Kerr modes with pair creation on a single bond

The a are boson annihilation operators, with no limit on the numbers n = a†a. Enclose the lowest eigenvalue E₀ of
  (a) H = a₁†²a₁² + a₂†²a₂² − (4a₁a₂ + 8a₁² + 8a₂² + h.c.)
  (b) H = −4a₁†a₁ − 4a₂†a₂ + a₁†²a₁² + a₂†²a₂² − (4a₁a₂ + 4a₁² + 4a₂² + h.c.)
  (c) H = 4a₂†a₂ + a₁†²a₁² + 3a₂†²a₂² − (3a₁a₂ + 6a₁² + 4a₂² + h.c.)
  (d) H = −8a₁†a₁ + a₂†a₂ + 3a₁†²a₁² + 2a₂†²a₂² − (6a₁a₂ + 2a₁² + 12a₂² + h.c.)

(a) With |A|² = A†A, put each term that changes the n's into a square:
  4|a₁ − a₂†|² = 4 + 4a₁†a₁ + 4a₂†a₂ − (4a₁a₂ + h.c.)
  (4/5)|−10 + a₁²|² = 80 + (4/5)a₁†²a₁² − (8a₁² + h.c.)
  (4/5)|−10 + a₂²|² = 80 + (4/5)a₂†²a₂² − (8a₂² + h.c.)
Since a†²a² = n(n − 1), what is left is −164 and a function of each whole number n:
  (1/5)n₁(n₁ − 1) − 4n₁ ≥ −22, at n₁ = 10
  (1/5)n₂(n₂ − 1) − 4n₂ ≥ −22, at n₂ = 10
The squares are nonnegative, so adding all this gives E₀ ≥ −208.

For an upper bound, take coherent states with α = (3, 3), which replace each a and a† by its α. Then ⟨H⟩ = 81 + 81 − 8·9 − 16·9 − 16·9 = −198.

Hence −208 ≤ E₀ ≤ −198, a gap of 5.1% of the trial energy's depth below the vacuum (at 0).

(b) Take
  4|a₁ − a₂†|² = 4 + 4a₁†a₁ + 4a₂†a₂ − (4a₁a₂ + h.c.)
  (1/2)|−8 + a₁²|² = 32 + (1/2)a₁†²a₁² − (4a₁² + h.c.)
  (1/2)|−8 + a₂²|² = 32 + (1/2)a₂†²a₂² − (4a₂² + h.c.)
What is left is −68 and
  (1/2)n₁(n₁ − 1) − 8n₁ ≥ −36, at n₁ = 8
  (1/2)n₂(n₂ − 1) − 8n₂ ≥ −36, at n₂ = 8
So E₀ ≥ −140.

For an upper bound, take coherent states with α = (2.8, 2.8). Then ⟨H⟩ = −4·7.84 − 4·7.84 + 61.4656 + 61.4656 − 8·7.84 − 8·7.84 − 8·7.84 = −127.9488.

Hence −140 ≤ E₀ ≤ −127.9488, a gap of 9.4% of the trial energy's depth below the vacuum (at 0). Numerically (uncertified) E₀ ≈ −129.5582, so the lower bound has 87% of the slack.

(c) Take
  (1/2)|2a₁ − 3a₂†|² = 9/2 + 2a₁†a₁ + (9/2)a₂†a₂ − (3a₁a₂ + h.c.)
  (6/7)|−7 + a₁²|² = 42 + (6/7)a₁†²a₁² − (6a₁² + h.c.)
  (2/3)|−3 + 2a₂²|² = 6 + (8/3)a₂†²a₂² − (4a₂² + h.c.)
What is left is −105/2 and
  (1/7)n₁(n₁ − 1) − 2n₁ ≥ −8, at n₁ = 7
  (1/3)n₂(n₂ − 1) − (1/2)n₂ ≥ −1/2, at n₂ = 1
So E₀ ≥ −61.

For an upper bound, take coherent states with α = (2.6, 1.2). Then ⟨H⟩ = 4·1.44 + 45.6976 + 3·2.0736 − 6·3.12 − 12·6.76 − 8·1.44 = −53.6816.

Hence −61 ≤ E₀ ≤ −53.6816, a gap of 14% of the trial energy's depth below the vacuum (at 0). Numerically E₀ ≈ −54.1537, so the lower bound has 94% of the slack.

(d) Take
  (1/2)|4a₁ − 3a₂†|² = 9/2 + 8a₁†a₁ + (9/2)a₂†a₂ − (6a₁a₂ + h.c.)
  (2/3)|−3 + a₁²|² = 6 + (2/3)a₁†²a₁² − (2a₁² + h.c.)
  (12/7)|−7 + a₂²|² = 84 + (12/7)a₂†²a₂² − (12a₂² + h.c.)
What is left is −189/2 and
  (7/3)n₁(n₁ − 1) − 16n₁ ≥ −36, at n₁ = 4
  (2/7)n₂(n₂ − 1) − (7/2)n₂ ≥ −25/2, at n₂ = 7
So E₀ ≥ −143.

For an upper bound, take coherent states with α = (1.8, 2.6). Then ⟨H⟩ = −8·3.24 + 6.76 + 3·10.4976 + 2·45.6976 − 12·4.68 − 4·3.24 − 24·6.76 = −127.632.

Hence −143 ≤ E₀ ≤ −127.632, a gap of 12% of the trial energy's depth below the vacuum (at 0).